Ground-state bootstrap of a triangle of quartic oscillators

On the whole of ℝ³, with ħ = 1, H = ½(p_x² + p_y² + p_z²) + V and
  V = (x² + y² + z²) + 0.5(x⁴ + y⁴ + z⁴) + 0.5[(x − z)⁴ + (y − z)⁴] + (x − y)².
Bound the ground energy E₀ on both sides.

Bounds, including derived ones, are rounded outwards (lower ones down, upper ones up). Widths and growth factors come from the printed numbers, and keep two significant digits.

Expanded, V = x⁴ − 2x³z + 3x²z² − 2xz³ + y⁴ − 2y³z + 3y²z² − 2yz³ + 1.5z⁴ + 2x² − 2xy + 2y² + z². The ground state is invariant under (x, y, z) → (−x, −y, −z) and (x, y) → (y, x). The partial derivatives of V are
  V_x = 4x³ − 6x²z + 6xz² − 2z³ + 4x − 2y
  V_y = 4y³ − 6y²z + 6yz² − 2z³ − 2x + 4y
  V_z = −2x³ + 6x²z − 6xz² − 2y³ + 6y²z − 6yz² + 6z³ + 2z
Stationarity, ⟨[H, O]⟩ = 0, gives
  O = xp_x: ⟨p_x²⟩ = 4⟨x⁴⟩ − 6⟨x³z⟩ + 6⟨x²z²⟩ − 2⟨xz³⟩ + 4⟨x²⟩ − 2⟨xy⟩
  O = zp_z: ⟨p_z²⟩ = −2⟨x³z⟩ + 6⟨x²z²⟩ − 6⟨xz³⟩ − 2⟨y³z⟩ + 6⟨y²z²⟩ − 6⟨yz³⟩ + 6⟨z⁴⟩ + 2⟨z²⟩
  O = xp_z − zp_x: −2⟨x⁴⟩ + 2⟨x³z⟩ − 2⟨xy³⟩ + 6⟨xy²z⟩ − 6⟨xyz²⟩ + 2⟨z⁴⟩ − 2⟨xz⟩ + 2⟨yz⟩ = 0
  O = yp_z − zp_y: −2⟨x³y⟩ + 6⟨x²yz⟩ − 6⟨xyz²⟩ − 2⟨y⁴⟩ + 2⟨y³z⟩ + 2⟨z⁴⟩ + 2⟨xz⟩ − 2⟨yz⟩ = 0
So E₀ = ⟨ε⟩, with ε = 3x⁴ − 6x³z + 9x²z² − 6xz³ + 3y⁴ − 6y³z + 9y²z² − 6yz³ + 4.5z⁴ + 4x² − 4xy + 4y² + 2z².

Every state has ⟨O†O⟩ ≥ 0, and the ground state also has ⟨O†[H, O]⟩ ≥ 0, as O cannot lower its energy. For O = ∂_x + W, with a polynomial W, these are ⟨P⟩ ≥ 0 and ⟨N⟩ ≥ 0, where
  P = xV_x + W² − W_x, N = ½V_xx − 2WV_x + 0.5|∇W|², and likewise in the other variables.

From below:
  O = ∂_x + 2.3x − 0.4y − 0.2z: P₁ = 4x⁴ − 6x³z + 6x²z² − 2xz³ + 9.29x² − 3.84xy − 0.92xz + 0.16y² + 0.16yz + 0.04z² − 2.3
  O = ∂_y − 0.4x + 2.3y − 0.2z: P₂ = 4y⁴ − 6y³z + 6y²z² − 2yz³ + 0.16x² − 3.84xy + 0.16xz + 9.29y² − 0.92yz + 0.04z² − 2.3
  O = ∂_z − 0.2x − 0.2y + 2.1z: P₃ = −2x³z + 6x²z² − 6xz³ − 2y³z + 6y²z² − 6yz³ + 6z⁴ + 0.04x² + 0.08xy − 0.84xz + 0.04y² − 0.84yz + 6.41z² − 2.1
  ε − 0.5P₁ − 0.5P₂ − 0.5P₃ = x⁴ − 2x³z + 3x²z² − 2xz³ + y⁴ − 2y³z + 3y²z² − 2yz³ + 1.5z⁴ − 0.745x² − 0.2xy + 0.8xz − 0.745y² + 0.8yz − 1.245z² + 3.35
This equals 2.98 + vᵀGv, where the positive pivots of G's Gaussian elimination show that it is a sum of squares:
  v = (z², yz, y², xz, xy, x², 1), G = [1.5, −1, 0.64, −1, 0.24, 0.64, −0.6225; −1, 1.72, −1, −0.24, −0.15, 0.15, 0.4; 0.64, −1, 1, 0.15, 0, −0.12, −0.3725; −1, −0.24, 0.15, 1.72, −0.15, −1, 0.4; 0.24, −0.15, 0, −0.15, 0.24, 0, −0.1; 0.64, 0.15, −0.12, −1, 0, 1, −0.3725; −0.6225, 0.4, −0.3725, 0.4, −0.1, −0.3725, 0.37], pivots ≈ 1.5, 1.1, 0.41, 0.26, 0.17, 0.30, 0.011
Hence E₀ ≥ 2.98.

From above:
  O = ∂_x + 3x − 0.2z: N₄ = −24x⁴ + 37.6x³z − 38.4x²z² + 14.4xz³ − 0.8z⁴ − 18x² + 12xy − 4.4xz − 0.8yz + 3z² + 6.52
  O = ∂_y + 3y − 0.2z: N₅ = −24y⁴ + 37.6y³z − 38.4y²z² + 14.4yz³ − 0.8z⁴ + 12xy − 0.8xz − 18y² − 4.4yz + 3z² + 6.52
  O = ∂_z − 0.2x − 0.2y + 3.1z: N₆ = −0.8x⁴ − 0.8x³y + 14.8x³z + 2.4x²yz − 39.6x²z² − 0.8xy³ + 2.4xy²z − 4.8xyz² + 39.6xz³ − 0.8y⁴ + 14.8y³z − 39.6y²z² + 39.6yz³ − 37.2z⁴ + 3x² − 5.2xz + 3y² − 5.2yz − 3.4z² + 5.845
  −ε − 0.176N₄ − 0.176N₅ − 0.175N₆ = 1.364x⁴ + 0.14x³y − 3.2076x³z − 0.42x²yz + 4.6884x²z² + 0.14xy³ − 0.42xy²z + 0.84xyz² − 3.4644xz³ + 1.364y⁴ − 3.2076y³z + 4.6884y²z² − 3.4644yz³ + 2.2916z⁴ − 1.357x² − 0.224xy + 1.8252xz − 1.357y² + 1.8252yz − 2.461z² − 3.317915
This equals −4.06 + vᵀGv:
  v = (z², yz, y², xz, xy, x², 1), G = [2.2916, −1.7322, 1.14, −1.7322, 0.167, 1.14, −1.2305; −1.7322, 2.4084, −1.6038, 0.253, −0.12, −0.09, 0.9126; 1.14, −1.6038, 1.364, −0.09, 0.07, −0.051, −0.6785; −1.7322, 0.253, −0.09, 2.4084, −0.12, −1.6038, 0.9126; 0.167, −0.12, 0.07, −0.12, 0.102, 0.07, −0.112; 1.14, −0.09, −0.051, −1.6038, 0.07, 1.364, −0.6785; −1.2305, 0.9126, −0.6785, 0.9126, −0.112, −0.6785, 0.742085], pivots ≈ 2.3, 1.1, 0.30, 0.072, 0.087, 0.21, 0.020
Hence E₀ ≤ 4.06.

Give weight 1 to x, y and z and weight 2 to each momentum. Both conditions, for all O up to a total weight, and stationarity, for products of two such O, form a semidefinite program in the moments. Its least and greatest ⟨H⟩ bound E₀, and its duals are checked exactly. The width between the bounds is relative to the zero-point energy, E₀ − min V ≈ 3.40.

constraints | free moments | lower | upper | width | seconds
⟨V⟩ with position moments only | 13 | 0 | none | — | 0.04
weight 2, without ⟨O†[H, O]⟩ ≥ 0 | 12 | 3.06 | none | — | 0.05
weight 2 (13 operators) | 12 | 3.06 | 3.93 | 0.26 | 0.08
weight 3 (32 operators) | 32 | 3.3981 | 3.422 | 0.0070 | 0.2
weight 4 (71 operators) | 65 | 3.3995245 | 3.399626 | 3.0×10⁻⁵ | 1
weight 5 (140 operators) | 129 | 3.39952847 | 3.39952859 | 3.5×10⁻⁸ | 8

Trial states give E₀ ≤ 3.51 (Hartree product) and E₀ ≤ 3.39952849 (24 oscillator states a variable). The bootstrap's upper bound passes the first at weight 3.

With constraints left out at weight 4, each bound's distance from the opposite end of the best interval, [3.39952847, 3.39952849], grows by the factor in brackets:

restriction | lower | upper
no product of two momenta | 3.399487 (×10) | 3.39968 (×1.6)
no O above weight 2 mixes three variables | 3.3995233 (×1.3) | 3.39966 (×1.3)
⟨O†O⟩ only without momenta | 3.25 (×37000) | 3.415 (×160)
⟨O†O⟩ only to weight 3 | 3.39877 (×190) | 3.4034 (×40)
no O of weight 4 acts on z | 3.39889 (×160) | 3.411 (×120)

The same constraints bound other means. The further columns are uncertified.

mean of | certified at weight 4 | a loose optimum at weight 2, without ⟨O†[H, O]⟩ ≥ 0 | Hartree product state
x² | [0.20461, 0.20463] | 0.2282 | 0.19
z² | [0.20592, 0.20597] | 0.24 | 0.18
xy | [0.03852, 0.03854] | 0.047 | 0 within 10⁻⁴
yz | [0.03697, 0.03700] | 0.028 | 0 within 10⁻⁴
x⁴ | [0.12114, 0.12118] | 0.06767 | 0.100
p_x² | [1.30273, 1.30278] | 1.15 | 1.35

The loose optimum has ⟨x⁴⟩/⟨x²⟩² = 1.30, while the true ratio is in [2.893, 2.895]. The covariance of x and y is in [0.03852, 0.03854], so they are correlated. The variance of x is at least 0.204, so the dipole sum rule makes its polarizability at least 4 × 0.204² ≥ 0.166.